Counting the bound states of the Debye-screened Cornell potential for strangeonium

In the continuum in three dimensions, H = −2∇² + V(r), in GeV and GeV⁻¹, for two quarks of mass 0.5, with V(r) = −0.5e^(−0.1r)/r + 2(1 − e^(−0.1r)). For E = 2, 1.8 and 1.5, limit the number N(ℓ) of levels below E with angular momentum ℓ, and the total Σ(2ℓ + 1)N(ℓ).

Limits and their constants are rounded outwards to the digits shown (lower ones down, upper ones up), before being turned into whole counts. The tables' limits and the percentages come from the printed numbers.

In t = ln r, N(ℓ) counts the levels of −d²/dt² − q below −λ², where λ = ℓ + ½ and q = r²(E − V)/2. At E = 2, q = r(0.25 + r)e^(−0.1r), which peaks at r ≈ 20. As q ≤ 54.82 ≤ 7.5², only ℓ ≤ 6 can count (Hardy). Each nodal interval needs its own share of ∫q₊^p dt, where q₊ = max(q, 0) (Bargmann for p = 1, otherwise Glaser–Martin–Grosse–Thirring):
∫q₊ dt = 205/2 = 102.5, times 1/2, gives N ≤ 51.25/λ
∫q₊² dt = 62025/16 ≈ 3876.6, times 3/16, gives N ≤ 726.9/λ³
∫q₊⁴ dt = 16672801875/2048 ≈ 8141000, times 945/8192, gives N ≤ 939200/λ⁷
∫√q₊ dt ≈ 20.776, times 2/π, gives N ≤ 13.23, as V is monotonic (Calogero–Cohn)
Solvable wells in t, with y ∝ r^b, give both limits. Morse's c + A(2y − y²) has ⌈(√A − √(λ² − c))/|b| − ½⌉ levels. Pöschl and Teller's c + Ay/(1 + y)² has ⌈(√(A + b²/4) − 2√(λ² − c))/b − ½⌉ levels. A negative count means none. Interval arithmetic proves:
(a) Aimed at ℓ = 4, y = √(r/20) allows q ≥ −117.76 + 170(2y − y²), so N ≥ ⌈25.576 − 2√(λ² + 117.76)⌉.
(b) Aimed at ℓ = 0, y = r/25 allows q ≥ −3.96 + 49(2y − y²), so N ≥ ⌈6.500 − √(λ² + 3.96)⌉.
(c) Aimed at ℓ = 4, y = (r/19)² allows q ≤ 3.55 + 208y/(1 + y)², so N ≤ ⌈6.729 − √(λ² − 3.55)⌉ for λ² > 3.55.
(d) Aimed at ℓ = 0, y = (r/16)² allows q ≤ 0.12 + 264y/(1 + y)², so N ≤ ⌈7.640 − √(λ² − 0.12)⌉.
The table has the three integral limits that depend on λ, which are to be rounded down, and the lettered ones, which are to be rounded up. Then come the range that all the limits prove, Calogero and Cohn's included, and the true N from a validated node count.
ℓ | p=1 | p=2 | p=4 | (a) | (b) | (c) | (d) | proved | N
0 | 102.5 | 5820 | 121000000 | 3.84 | 4.44 | none | 7.28 | 5–8 | 6
1 | 34.2 | 216 | 55000 | 3.66 | 4.008 | none | 6.19 | 5–7 | 5
2 | 20.5 | 46.6 | 1540 | 3.30 | 3.30 | 5.09 | 5.17 | 4–6 | 5
3 | 14.7 | 16.96 | 146 | 2.77 | 2.47 | 3.78 | 4.16 | 3–4 | 4
4 | 11.4 | 7.98 | 25.2 | 2.08 | 1.57 | 2.65 | 3.16 | 3 | 3
5 | 9.32 | 4.37 | 6.17 | 1.24 | 0.65 | 1.57 | 2.16 | 2 | 2
6 | 7.89 | 2.65 | 1.92 | 0.27 | −0.30 | 0.51 | 1.15 | 1 | 1
The total, 136, is bracketed by 5 + 15 + 20 + 21 + 27 + 22 + 13 = 123 and 8 + 21 + 30 + 28 + 27 + 22 + 13 = 149. For ℓ ≤ 6, Bargmann alone allows 691, and all the integrals 328. Numerically, as λ rises from ½, N drops at λ ≈ 1.460, 2.651, 3.778, 4.858, 5.901 and 6.917. These have Σλ ≈ 25.565 and Σλ³ ≈ 726.74, which are 50% and 99.98% of their Lieb–Thirring limits, 51.25 and 726.9.

At E = 1.8, q = (0.25r + r²)e^(−0.1r) − 0.1r², which peaks at r ≈ 13 and vanishes at 23.1. As q ≤ 30.06 ≤ 5.5², only ℓ ≤ 4 can count. The integrals are about 42.716, 886.12, 561680 and 11.8906, so N ≤ 21.36/λ, 166.2/λ³, 64800/λ⁷ and 7.57.
(a) Aimed at ℓ = 3, y = (r/13)^(5/4) allows q ≥ −4.16 + 34(2y − y²), so N ≥ ⌈4.164 − 4√(λ² + 4.16)/5⌉.
(b) Aimed at ℓ = 0, y = (r/13)^(3/2) allows q ≥ −0.28 + 30(2y − y²), so N ≥ ⌈3.151 − 2√(λ² + 0.28)/3⌉.
(c) Aimed at ℓ = 3, y = (r/12)³ allows q ≤ 7.94 + 92y/(1 + y)², so N ≤ ⌈2.737 − 2√(λ² − 7.94)/3⌉ for λ² > 7.94.
(d) Aimed at ℓ = 0, y = (r/11)² allows q ≤ 0.07 + 128y/(1 + y)², so N ≤ ⌈5.179 − √(λ² − 0.07)⌉.
ℓ | p=1 | p=2 | p=4 | (a) | (b) | (c) | (d) | proved | N
0 | 42.8 | 1330 | 8300000 | 2.48 | 2.66 | none | 4.76 | 3–5 | 3
1 | 14.3 | 49.3 | 3800 | 2.13 | 2.09 | none | 3.71 | 3–4 | 3
2 | 8.55 | 10.7 | 107 | 1.58 | 1.44 | none | 2.70 | 2–3 | 2
3 | 6.11 | 3.88 | 10.1 | 0.92 | 0.79 | 1.36 | 1.69 | 1–2 | 1
4 | 4.75 | 1.83 | 1.74 | 0.21 | 0.13 | 0.40 | 0.69 | 1 | 1
The total, 38, is bracketed by 3 + 9 + 10 + 7 + 9 = 38 and 5 + 12 + 15 + 14 + 9 = 55.

At E = 1.5, q = (0.25r + r²)e^(−0.1r) − 0.25r², which peaks at r ≈ 8.4 and vanishes at 14.0. As q ≤ 13.73 ≤ 4.5², only ℓ ≤ 3 can count. The integrals are about 18.201, 169.62, 22229 and 7.7210, so N ≤ 9.101/λ, 31.81/λ³, 2565/λ⁷ and 4.92.
(a) Aimed at ℓ = 2, y = (r/8.4)^(5/4) allows q ≥ −3.46 + 17(2y − y²), so N ≥ ⌈2.798 − 4√(λ² + 3.46)/5⌉.
(b) Aimed at ℓ = 0, y = (r/8.4)^(3/2) allows q ≥ −0.39 + 14(2y − y²), so N ≥ ⌈1.994 − 2√(λ² + 0.39)/3⌉.
(c) Aimed at ℓ = 2, y = (r/7.6)⁴ allows q ≤ 4.52 + 44y/(1 + y)², so N ≤ ⌈1.233 − √(λ² − 4.52)/2⌉ for λ² > 4.52.
(d) Aimed at ℓ = 0, y = r/7.8 allows q ≤ 14(2y − y²), so N ≤ ⌈3.242 − λ⌉.
ℓ | p=1 | p=2 | p=4 | (a) | (b) | (c) | (d) | proved | N
0 | 18.3 | 255 | 329000 | 1.25 | 1.46 | none | 2.75 | 2–3 | 2
1 | 6.07 | 9.43 | 151 | 0.88 | 0.91 | none | 1.75 | 1–2 | 1
2 | 3.65 | 2.04 | 4.21 | 0.30 | 0.27 | 0.58 | 0.75 | 1 | 1
3 | 2.61 | 0.75 | 0.40 | −0.38 | −0.38 | −0.15 | −0.25 | 0 | 0
The total, 10, is bracketed by 2 + 3 + 5 = 10 and 3 + 6 + 5 = 14.